A particle in a wavy disc with the harmonics 2 and 5

A hard wall follows (ρ cos t, ρ sin t), with ρ = 1 + 0.15 cos 2t + 0.1 cos 5t. Bound the lowest eigenvalue λ of the continuum −∇² inside.

Bounds, including those on the sums u and v, are rounded outwards (lower ones down, upper ones up). Percentages come from the printed bounds.

The area is 1.01625π, so Faber–Krahn gives λ ≥ 5.690. In polar coordinates, these two sums solve −∇²ψ = k²ψ exactly, for k = 2.42 and 2.59:

u = J₀(2.42r) − 0.03 J₁(2.42r) cos θ + 0.44 J₂(2.42r) cos 2θ − 0.22 J₃(2.42r) cos 3θ − 0.31 J₄(2.42r) cos 4θ + 8.4 J₅(2.42r) cos 5θ − 0.95 J₆(2.42r) cos 6θ − 66 J₇(2.42r) cos 7θ
v = J₀(2.59r) + 0.08 J₁(2.59r) cos θ + 0.46 J₂(2.59r) cos 2θ − 0.3 J₃(2.59r) cos 3θ − 0.06 J₄(2.59r) cos 4θ + 6.1 J₅(2.59r) cos 5θ + 0.31 J₆(2.59r) cos 6θ − 44 J₇(2.59r) cos 7θ

Along the part of the wall that symmetry doesn't repeat, with each term rounded to three decimals and left out if that gives zero:

t | r | u on the wall | v on the wall
0° | 1.250 | −0.268 − 0.010 + 0.214 − 0.069 − 0.042 + 0.374 − 0.011 − 0.177 = 0.011 | −0.330 + 0.020 + 0.222 − 0.105 − 0.010 + 0.360 + 0.005 − 0.182 = −0.020
15° | 1.156 | −0.184 − 0.012 + 0.182 − 0.042 − 0.016 + 0.069 + 0.028 = 0.025 | −0.258 + 0.026 + 0.194 − 0.065 − 0.004 + 0.067 + 0.029 = −0.011
30° | 0.988 | 0.007 − 0.014 + 0.095 + 0.010 − 0.116 + 0.003 + 0.033 = 0.018 | −0.078 + 0.033 + 0.104 + 0.002 − 0.114 − 0.001 + 0.035 = −0.019
45° | 0.929 | 0.083 − 0.012 + 0.027 + 0.016 − 0.072 − 0.018 = 0.024 | −0.001 + 0.029 + 0.042 + 0.004 − 0.071 − 0.019 = −0.016
60° | 0.975 | 0.024 − 0.008 − 0.093 + 0.042 + 0.009 + 0.063 − 0.003 − 0.017 = 0.017 | −0.061 + 0.020 − 0.103 + 0.066 + 0.002 + 0.062 + 0.001 − 0.018 = −0.031
75° | 0.967 | 0.034 − 0.004 − 0.160 + 0.029 − 0.009 + 0.117 + 0.032 = 0.039 | −0.050 + 0.010 − 0.178 + 0.046 − 0.002 + 0.116 + 0.033 = −0.025
90° | 0.850 | 0.191 − 0.161 − 0.012 + 0.001 = 0.019 | 0.110 − 0.182 − 0.003 − 0.001 = −0.076
105° | 0.774 | 0.298 + 0.005 − 0.123 − 0.017 − 0.004 − 0.042 − 0.007 = 0.110 | 0.222 − 0.012 − 0.141 − 0.027 − 0.001 − 0.042 − 0.008 = −0.009
120° | 0.875 | 0.157 + 0.008 − 0.083 − 0.033 + 0.006 − 0.039 − 0.002 + 0.008 = 0.022 | 0.074 − 0.022 − 0.094 − 0.052 + 0.002 − 0.038 + 0.001 + 0.009 = −0.120
135° | 1.071 | −0.093 + 0.010 − 0.036 + 0.026 + 0.136 + 0.046 = 0.089 | −0.174 − 0.024 − 0.057 + 0.006 + 0.133 + 0.048 = −0.068
150° | 1.162 | −0.190 + 0.011 + 0.105 + 0.017 + 0.237 + 0.008 − 0.096 = 0.092 | −0.263 − 0.023 + 0.112 + 0.004 + 0.230 − 0.004 − 0.099 = −0.043
165° | 1.104 | −0.130 + 0.013 + 0.178 + 0.039 − 0.014 − 0.057 − 0.021 = 0.008 | −0.209 − 0.030 + 0.192 + 0.060 − 0.003 − 0.055 − 0.021 = −0.066
180° | 1.050 | −0.069 + 0.015 + 0.199 + 0.049 − 0.024 − 0.176 − 0.004 + 0.057 = 0.047 | −0.151 − 0.035 + 0.217 + 0.077 − 0.006 − 0.172 + 0.002 + 0.059 = −0.009

A fine grid with a bound on the second derivative proves u ≥ 0.0049 and v ≤ −0.0048 on the whole wall. As v(0) = 1, a nodal domain of v lies inside, so λ ≤ 2.59² = 6.7081. If u were negative somewhere inside, that nodal domain would have the level 2.42², and so by Faber–Krahn an area of at least 0.9874π. For r ≤ 0.2, |Jₘ(x)| ≤ (x/2)ᵐ/m! gives u ≥ J₀(0.484) − 0.021 > 0. The remaining area 0.97625π is too small. So u is positive, and by Barta λ ≥ 2.42² = 5.8564. Linear programs for the coefficients, which must leave a margin for the gaps in the grid, give:

highest order | lower | upper | gap/upper | time
0 | 3.70 | 9.67 | 62% | 0.2 s
1 | 3.99 | 8.76 | 54% | 0.3 s
2 | 4.90 | 7.44 | 34% | 0.3 s
4 | 4.91 | 7.41 | 34% | 0.5 s
7 | 5.91 | 6.64 | 11% | 0.7 s
11 | 6.01 | 6.52 | 7.8% | 1.0 s
17 | 6.15 | 6.38 | 3.6% | 1.4 s

The best lower bound, 6.15, beats Faber–Krahn by 8.1%.